A Delsarte–Yudin test of a cyclic code of length 24 and dimension 7 over GF(2) as a ground state of 1/r² on S²³

N = 128 classical particles lie on the unit sphere in ℝ²⁴, and r is the chord between two. The energy E sums 1/r² over all 8128 pairs, and E₀ is its minimum. The candidate is the sequences of length 24 over GF(2) that obey the linear recurrence with characteristic polynomial z⁷ + z⁴ + z³ + 1, with each symbol replaced by ±1 and the whole vector normalized.

Bounds are rounded outwards (lower ones down, upper ones up). Unlike other decimals, differences from a bound (also as percentages) use its printed value, and shares of the slack are rounded so that they add up.

Words that differ in w places have the inner product 1 − (1/12)w. The code is linear, and listing it gives each word's partners as 4 at w = 6, 3 at w = 8, 12 at w = 10, 88 at w = 12, 12 at w = 14, 3 at w = 16, 4 at w = 18, 1 at w = 24.

With t = x·y = 1 − r²/2, a pair has f(t) = 1/(2 − 2t). The zonal polynomials of S²³ are P₁ = t, P₂ = (24t² − 1)/23, P₃ = (26t³ − 3t)/23, P₄ = (728t⁴ − 156t² + 3)/575, … Decimals are calculated from unrounded values, and then rounded.
t | partners n | f | P₂ | P₃ | P₄
−1 | 1 | 1/4 | 1 | −1 | 1
−1/2 | 4 | 1/3 | 5/23 | −7/92 | 19/1150
−1/3 | 3 | 3/8 | 5/69 | 1/621 | −433/46575
−1/6 | 12 | 3/7 | −1/69 | 41/2484 | −5/3726
0 | 88 | 1/2 | −1/23 | 0 | 3/575
1/6 | 12 | 3/5 | −1/69 | −41/2484 | −5/3726
1/3 | 3 | 3/4 | 5/69 | −1/621 | −433/46575
1/2 | 4 | 1 | 5/23 | 7/92 | 19/1150
So E/N = ½ Σ n f = 54853/1680. The candidate's structure factors S_k = 1 + Σ n P_k are S₁ = 0, S₂ = 0, S₃ = 0, S₄ = 38864/15525, so it's a 3-design. Any configuration's S_k are sums of squares, and for h = Σ c_k P_k,
2E/N = 128c₀ − h(1) + Σ n (f − h) + Σ_(k≥1) c_k S_k.
A bound needs h ≤ f and c₁, c₂, … ≥ 0.

In an ideal 3-design, the 127 partners would have Σt = −1, Σt² = 13/3, Σt³ = −1. Gauss quadrature puts them at the roots of 309t² + 69t − 10, that is at −0.3234, 0.1001, with weights 32.38, 94.62. Let h touch f nearby. The divided differences of f at −1/3, −1/3, 1/7, 1/7 are
order 0: 3/8, 3/8, 7/12, 7/12
order 1: 9/32, 7/16, 49/72
order 2: 21/64, 49/96
order 3: 49/128
Newton's products expand as
t + 1/3 = 1/3 + P₁
(t + 1/3)² = 11/72 + (2/3) P₁ + (23/24) P₂
(t + 1/3)²(t − 1/7) = 1/168 + (215/1638) P₁ + (253/504) P₂ + (23/26) P₃
So h = 1601/3072 + (16481/29952) P₁ + (4669/9216) P₂ + (1127/3328) P₃. The slack f − h = (49/128)(t + 1/3)²(t − 1/7)²/(1 − t) is nonnegative on [−1, 1). Hence E₀/N ≥ (128c₀ − h(1))/2 = (128 × 1601/3072 − 23/12)/2, and
32.395 ≤ E₀/N ≤ 32.651.

These bounds differ by 0.256, which is 42% of the 0.611 saved over random positions. Of the slack, 21.8% comes from t = −1, 2.3% from t = −1/2, 2.1% from t = −1/6, 15.0% from t = 0, 0.2% from t = 1/6, 5.4% from t = 1/3 and 53.2% from t = 1/2. The candidate is not a ground state: numerical descent reaches a verified E/N ≤ 32.422, which is below the candidate's E/N by 0.229, or 89% of the gap. So 32.395 ≤ E₀/N ≤ 32.422.

Lower degrees give 31.5 (degree 1, contacts at −0.008) and 32.05 (degree 2, contacts at −1, 0.026).